Closed-walk bounds for the Γ-matrix Kitaev model on the triangular kagome lattice, K = (3, 2)

Spins 3/2, each with five anticommuting Hermitian matrices Γ that square to 1, sit on the infinite triangular kagome lattice (a kagome lattice with a small triangle set into each triangle). Its 2D cell has nine sites (A1 to A3, B1 to B6), and B5(0,−1) is B5 shifted by (0,−1) cells. Each cell's 18 bonds form two symmetry classes:
class 1, K₁ = 3: A1–B1, A1–B3, A1–B5(0,−1), A1–B6(0,−1), A2–B1, A2–B2, A2–B4, A2–B5, A3–B2, A3–B3, A3–B4(−1,0), A3–B6(−1,0) (making a connected net)
class 2, K₂ = 2: B1–B2, B1–B3, B2–B3, B4–B5, B4–B6, B5–B6 (making triangles)
A site uses a different Γ for each of its bonds in H = Σ K ΓᵢΓⱼ. Bound the ground-state energy per site, e, without assuming a flux sector.

Bounds are rounded outwards (lower ones down, upper ones up), and any percentage after “over” down. Gaps come from the printed bounds.

Kitaev's mapping turns H into free Majorana fermions with conserved bond signs uᵢⱼ = −uⱼᵢ = ±1. For the best signs, e = −⟨|ε|⟩/2, averaged over the eigenvalues ε of Mᵢⱼ = iKuᵢⱼ. Row sums show |ε| ≤ 12. The moments μₙ = ⟨εⁿ⟩ count closed walks, and odd loops cancel against their reverses. Let w₁, w₂ be the mean product of iu around these loops, from −1 (π flux) to 1:
w₁: A1–B1–B2–B3, six squares a cell
w₂: A1–B1–A2–B2–A3–B3, two hexagons a cell
With ΣK² = 36 at A1 and 26 at B1,
  μ₂ = 88/3
  μ₄ = 1528 + 192w₁
  μ₆ = 91920 + 24192w₁ + 1944w₂
  μ₈ = 5930856 + 2381184w₁ + 311040w₂ + 41472v
where −1 ≤ v ≤ 1 averages the nine further loops a cell that 8 steps can trace.

Cauchy–Schwarz gives e ≥ −√μ₂/2 ≥ −2.7081. An even polynomial that touches t = |ε| from above at 3 and 7 uses more:
  53361 + 9223t² − 137t⁴ + t⁶ − 42000t = (t − 3)²(t − 7)²(121 + 20t + t²) ≥ 0.
Averaging gives 42000⟨|ε|⟩ ≤ 619459/3 − 2112w₁ + 1944w₂, which is at most 631627/3, at w₁ = −1 and w₂ = 1. So e ≥ −631627/252000 > −2.5065.

For a trial sector, take u = 1 along each bond as listed, but −1 on A1–B6(0,−1), B1–B3, B4–B6, A2(0,1)–B4(0,1) and B1(0,1)–B3(0,1), repeated by (1,0) and (1,−2). Then w₁ = −1 and w₂ = 1, and this sector has μ₄ = 1336 and μ₆ = 69672. Hölder's inequality gives e ≤ −√(μ₂³/μ₄)/2 ≤ −2.1732, and polynomials under |ε| of degree 8, 12 and 60 give −2.3345, −2.3865 and −2.4305. An uncertified band sum is −2.4327.

Any even polynomial above |ε| on [0, 12] bounds e from below once every loop is given its worst flux. A linear program picks one of each degree, and Sturm's theorem checks it. The last two columns describe the uncertified optimum, and like the gap they use the loop relations.
degree | loop types | e ≥ | with loop relations | relative gap to −2.4305 | touches at t | w₁, w₂
2 | 0 | −2.7081 | −2.7081 | 11% | 5.4 | –
4 | 1 | −2.6312 | −2.6312 | 8.3% | 5.0, 12.0 | −1
6 | 2 | −2.5020 | −2.5020 | 2.9% | 3.2, 7.3 | −1, 1
8 | 4 | −2.4973 | −2.4919 | 2.5% | 3.0, 7.2, 12.0 | −1, 1
10 | 6 | −2.4809 | −2.4627 | 1.3% | 2.2, 5.8, 7.9 | −1, 1
12 | 13 | −2.4809 | −2.4602 | 1.2% | 2.1, 5.7, 7.9, 12.0 | −1, 1
14 | 41 | −2.4809 | −2.4512 | 0.85% | 1.8, 4.8, 6.8, 8.1 | −1, 1
The 579 loop relations at degree 14 are among the linear inequalities that follow when two loops' signs fix that of a third.

The best lower bound is the table's entry for degree 14 with loop relations, from a separate polynomial that isn't printed. So −2.4512 ≤ e ≤ −2.4305. At degree 14 with the loop relations, w₁ ≥ −0.67 would force e ≥ −2.4300, so over 83% of those squares have π flux; and w₂ ≤ 0.41 would force e ≥ −2.4303, so over 70% of those hexagons have zero flux.